Is the CCSD density matrix that of any state? SO²⁺ at 1.7 Å, (6e, 6o)

The bond is stretched from 1.38 to 1.7 Å. H is the Coulomb Hamiltonian of 6 electrons in the 6 natural orbitals of a ¹A₁ CASSCF/cc-pVDZ solution, with 8 inner orbitals (6 a₁, 1 b₁, 1 b₂) kept full. This finite model is defined by its integrals in double precision, and its lower bounds say nothing about the continuum.

Orbitals (C2v labels; main atomic weights):
1 (a₁): σ; O 2p 63%, S 3p 34%
2 (b₁), 3 (b₂): π; O 2p 61%, S 3p 37%
4 (b₁), 5 (b₂): π*; S 3p 59%, O 2p 38%
6 (a₁): σ*; S 3p 53%, O 2p 30%

The determinant Φ with occupations |222000⟩ lies at −471.0894 hartree. E is H's lowest singlet eigenvalue, in millihartree (mEh) from there, and −E will be called the correlation energy. Which positivity conditions do the CCSD moments break, and does that take the CCSD energy below E?

Energy bounds are rounded outwards (lower ones down, upper ones up), and the Hartree–Fock, MP2, CCSD and CCSD(T) energies towards E. The bounds' gaps, and the percentages that follow, come from the printed numbers.

⟨H⟩ is linear in the one- and two-electron density matrices (the moments), so its minimum under conditions that every state obeys is a lower bound, here certified in interval arithmetic. The minimizing moments are called the optimum. With annihilators a, occupations n = a†a and their total N, ⟨B†B⟩ ≥ 0 for any linear combination B of monomials aa (D), a†a† (Q) or a†a (G). For aaa (T1) or a†aa (T2), the three-electron terms cancel in ⟨B†B + BB†⟩ ≥ 0. The moments are spin-invariant, and obey the sum rules ⟨X(N − 6)⟩ = ⟨XS_z⟩ = 0 for X = 1 or a†a.

Full CI (55 ¹A₁ functions) gives a state Ψ with the leading weights |222000⟩ 0.767, |202200⟩ 0.057, |220020⟩ 0.057, |211110⟩ 0.046, |112101⟩ 0.016, |121011⟩ 0.016. Ψ proves E ≤ −276.13 and is numerically exact, so a lower bound's gap to that is its own slack. MP2, CCSD (iterated from the CISD amplitudes) and CCSD(T) are floating-point values for the same H, on the restricted Hartree–Fock solution that Φ relaxes to. Its HOMO–LUMO gap is 0.45 hartree. In mEh from Φ, it lies at −7.71, MP2 at −218.42, CCSD at −264.69 and CCSD(T) at −284.89.

The CCSD moments are symmetrized matrix elements between its left (Λ) and right states. They obey the sum rules and give its energy, but since the two states differ, squares need not be positive. Like the optima, they are uncertified. In this selection, n with no arrow counts both spins, and S is an orbital's spin.
rounded mean of | Ψ | CCSD | DQG+T1+T2 | DQG
n₁ | 1.924 | 1.933 | 1.919 | 1.912
n₂ | 1.777 | 1.790 | 1.770 | 1.755
n₃ | 1.777 | 1.831 | 1.770 | 1.755
n₄ | 0.223 | 0.209 | 0.230 | 0.245
n₅ | 0.223 | 0.169 | 0.230 | 0.245
n₆ | 0.076 | 0.068 | 0.081 | 0.088
a†₄↑a†₄↓a₂↓a₂↑ | −0.248 | −0.247 | −0.248 | −0.268
a†₆↑a†₆↓a₁↓a₁↑ | −0.118 | −0.113 | −0.123 | −0.142
a†₅↑a†₅↓a₂↓a₂↑ | −0.028 | −0.029 | −0.026 | −0.030
S₂·S₃ | −0.034 | −0.042 | −0.037 | −0.044
S₁·S₆ | −0.021 | −0.019 | −0.019 | −0.025

An eigenvalue is the least value of a condition's mean square over B with coefficients of norm 1. For the CCSD moments:
condition | eigenvalue | its operator B
D | −0.0077 | 0.83 a₅↓a₅↑ − 0.50 a₄↓a₄↑ + 0.19 a₃↓a₃↑ − 0.12 a₂↓a₂↑ + …
Q | −0.0077 | 0.84 a†₃↑a†₃↓ − 0.49 a†₂↑a†₂↓ + 0.19 a†₅↑a†₅↓ − 0.12 a†₄↑a†₄↓ + …
G | −0.011 | 0.53 a†₃↑a₅↑ + 0.53 a†₃↓a₅↓ − 0.42 a†₂↑a₄↑ − 0.42 a†₂↓a₄↓ − 0.12 a†₁↑a₆↑ + …
T1 | −0.0039 | 0.56 a₄↑a₃↑a₂↓ − 0.56 a₅↑a₂↓a₂↑ + 0.35 a₅↑a₃↓a₃↑ − 0.34 a₄↓a₃↑a₂↑ − 0.22 a₄↑a₃↓a₂↑ + …
T2 | −0.019 | 0.48 n₅↑a₃↑ + 0.34 n₅↓a₃↑ + 0.26 a†₃↓a₅↓a₃↑ − 0.23 a†₂↓a₄↓a₃↑ − 0.23 a†₃↓a₅↓a₅↑ + …

CCSD violates D, for example on orbitals 3 [π] and 5 [π*]. Take B₁ = a₃↓a₃↑ and B₂ = a₅↓a₅↑.
rounded mean of | Ψ | CCSD
B₁†B₁ = n₃↑n₃↓ | 0.854 | 0.877
B₂†B₂ = n₅↑n₅↓ | 0.077 | 0.047
B₁†B₂ = a†₃↑a†₃↓a₅↓a₅↑ | −0.248 | −0.214
In the last column the cross term's size exceeds the Cauchy–Schwarz limit √(0.877×0.047) = 0.203. For B = B₁ + 4B₂, ⟨B†B⟩ = 0.877 + 16×0.047 − 8×0.214 = −0.083, against 0.102 in Ψ.

CCSD violates Q, for example on orbitals 3 [π] and 5 [π*]. Take B₁ = a†₅↑a†₅↓ and B₂ = a†₃↑a†₃↓.
rounded mean of | Ψ | CCSD
B₁†B₁ = (1−n₅↑)(1−n₅↓) = 1 − n₅↑ − n₅↓ + n₅↑n₅↓ | 0.854 | 0.877
B₂†B₂ = (1−n₃↑)(1−n₃↓) = 1 − n₃↑ − n₃↓ + n₃↑n₃↓ | 0.077 | 0.046
B₁†B₂ = a₅↓a₅↑a†₃↑a†₃↓ = a†₃↑a†₃↓a₅↓a₅↑ | −0.248 | −0.214
In the last column the cross term's size exceeds the Cauchy–Schwarz limit √(0.877×0.046) = 0.201. For B = B₁ + 4B₂, ⟨B†B⟩ = 0.877 + 16×0.046 − 8×0.214 = −0.099, against 0.102 in Ψ.

CCSD violates G, for example on orbitals 2, 3 [π] and 4, 5 [π*]. Take B₁ = a†₅↑a₃↓, B₂ = a†₂↑a₄↓ and B₃ = a†₃↑a₅↓.
rounded mean of | Ψ | CCSD
B₁†B₁ = n₃↓(1−n₅↑) = n₃↓ − n₃↓n₅↑ | 0.8641 | 0.8901
B₂†B₂ = (1−n₂↑)n₄↓ = n₄↓ − n₂↑n₄↓ | 0.0872 | 0.0815
B₃†B₃ = (1−n₃↑)n₅↓ = n₅↓ − n₃↑n₅↓ | 0.0872 | 0.0593
B₁†B₂ = a†₃↓a₅↑a†₂↑a₄↓ = a†₂↑a†₃↓a₅↑a₄↓ | 0.0962 | 0.1075
B₁†B₃ = a†₃↓a₅↑a†₃↑a₅↓ = −a†₃↑a†₃↓a₅↓a₅↑ | 0.2478 | 0.2142
B₂†B₃ = a†₄↓a₂↑a†₃↑a₅↓ = −a†₃↑a†₄↓a₅↓a₂↑ | 0.0487 | 0.0551
For B = B₁ + 2B₂ − 5B₃, the last column gives ⟨B†B⟩ = 0.8901 + 4×0.0815 + 25×0.0593 + 4×0.1075 − 10×0.2142 − 20×0.0551 = −0.1154, against 0.3257 in Ψ.

CCSD violates T1, for example on orbitals 2, 3 [π] and 4, 5 [π*]. Take B₁ = a₃↑a₂↓a₂↑, B₂ = a₄↓a₄↑a₃↑, B₃ = a₅↑a₂↓a₂↑ and B₄ = a₄↑a₃↑a₂↓, with {B₂†, B₃} = 0 (braces are anticommutators).
rounded mean of | Ψ | CCSD
{B₁†, B₁} = n₂↑n₂↓n₃↑ + (1−n₂↑)(1−n₂↓)(1−n₃↑) = 1 − n₂↑ − n₂↓ − n₃↑ + n₂↑n₂↓ + n₂↑n₃↑ + n₂↓n₃↑ | 0.8000 | 0.7994
{B₂†, B₂} = n₃↑n₄↑n₄↓ + (1−n₃↑)(1−n₄↑)(1−n₄↓) | 0.1294 | 0.1253
{B₃†, B₃} = n₂↑n₂↓n₅↑ + (1−n₂↑)(1−n₂↓)(1−n₅↑) | 0.1294 | 0.1253
{B₄†, B₄} = n₂↓n₃↑n₄↑ + (1−n₂↓)(1−n₃↑)(1−n₄↑) | 0.0369 | 0.0377
{B₁†, B₂} = [n₃↑ + (1−n₃↑)]a†₂↑a†₂↓a₄↓a₄↑ = a†₂↑a†₂↓a₄↓a₄↑ | −0.2478 | −0.2474
{B₁†, B₃} = [n₂↑n₂↓ − (1−n₂↑)(1−n₂↓)]a†₃↑a₅↑ = −(1 − n₂↑ − n₂↓)a†₃↑a₅↑ | 0.0066 | 0.0339
{B₁†, B₄} = [n₂↓n₃↑ − (1−n₂↓)(1−n₃↑)]a†₂↑a₄↑ = −(1 − n₂↓ − n₃↑)a†₂↑a₄↑ | 0.0078 | −0.0119
{B₂†, B₄} = [n₃↑n₄↑ − (1−n₃↑)(1−n₄↑)]a†₄↓a₂↓ = −(1 − n₃↑ − n₄↑)a†₄↓a₂↓ | −0.0012 | −0.0030
{B₃†, B₄} = −[n₂↓ + (1−n₂↓)]a†₂↑a†₅↑a₄↑a₃↑ = −a†₂↑a†₅↑a₄↑a₃↑ | 0.0661 | 0.0663
For B = B₁ + 2B₂ − 4B₃ + 7B₄, the last column gives ⟨B†B + BB†⟩ = 0.7994 + 4×0.1253 + 16×0.1253 + 49×0.0377 − 4×0.2474 − 8×0.0339 − 14×0.0119 − 28×0.0030 − 56×0.0663 = −0.0715, against 0.5261 in Ψ.

CCSD violates T2, for example on orbitals 1 [σ], 4, 5 [π*] and 6 [σ*]. Take B₁ = a†₅↓a₆↑a₅↑, B₂ = a†₄↓a₆↑a₄↑ and B₃ = a†₁↓a₆↑a₁↑.
rounded mean of | Ψ | CCSD
{B₁†, B₁} = n₅↑(1−n₅↓)n₆↑ + (1−n₅↑)n₅↓(1−n₆↑) = n₅↓ − n₅↑n₅↓ + n₅↑n₆↑ − n₅↓n₆↑ | 0.0273 | 0.0308
{B₂†, B₂} = n₄↑(1−n₄↓)n₆↑ + (1−n₄↑)n₄↓(1−n₆↑) | 0.0273 | 0.0289
{B₃†, B₃} = n₁↑(1−n₁↓)n₆↑ + (1−n₁↑)n₁↓(1−n₆↑) | 0.0076 | 0.0081
{B₁†, B₂} = [n₆↑ + (1−n₆↑)]a†₄↓a†₅↑a₅↓a₄↑ = a†₄↓a†₅↑a₅↓a₄↑ | −0.0227 | −0.0278
{B₁†, B₃} = [n₆↑ + (1−n₆↑)]a†₁↓a†₅↑a₅↓a₁↑ = a†₁↓a†₅↑a₅↓a₁↑ | 0.0033 | 0.0039
{B₂†, B₃} = [n₆↑ + (1−n₆↑)]a†₁↓a†₄↑a₄↓a₁↑ = a†₁↓a†₄↑a₄↓a₁↑ | 0.0033 | 0.0033
For B = B₁ + B₂ − B₃, the last column gives ⟨B†B + BB†⟩ = 0.0308 + 0.0289 + 0.0081 − 2×0.0278 − 2×0.0039 − 2×0.0033 = −0.0022, against 0.0036 in Ψ.

The lower bounds L are:
conditions | L | gap over −E | seconds
DQ | −1714.17 | 521% | 0.04
DQG | −294.40 | 6.6% | 0.08
DQG+T1 | −289.08 | 4.7% | 0.1
DQG+T1+T2 | −280.88 | 1.7% | 0.4
Each comes with an identity ⟨H⟩ − L = a sum of squares, which holds for any moments that obey the sum rules. Split by condition, the certificates found give, in mEh:
certificate | moments | D | Q | G | T1 | T2 | rounding | ⟨H⟩ − L
DQ | Ψ | 586.26 | 851.77 | – | – | – | 0.01 | 1438.04
DQ | CCSD | 588.70 | 860.78 | – | – | – | 0.00 | 1449.48
DQG | Ψ | 1.19 | 2.14 | 14.94 | – | – | 0.00 | 18.27
DQG | CCSD | 0.83 | 1.60 | 27.29 | – | – | −0.01 | 29.71
DQG+T1 | Ψ | 1.73 | 0.69 | 7.97 | 2.55 | – | 0.01 | 12.95
DQG+T1 | CCSD | −0.76 | −0.43 | 23.24 | 2.35 | – | −0.01 | 24.39
DQG+T1+T2 | Ψ | 0.00 | 0.00 | 1.90 | 0.00 | 2.85 | 0.00 | 4.75
DQG+T1+T2 | CCSD | 0.00 | 0.00 | 10.57 | 0.00 | 5.62 | 0.00 | 16.19

CCSD is at least 11.44 mEh above E (about 4.1% of −E), although no state has its moments. Only DQG+T1+T2 shows that CCSD(T) is below E, and puts it at least 4.01 mEh below (about 1.5% of −E). MP2 is at least 57.71 mEh above E (about 21% of −E).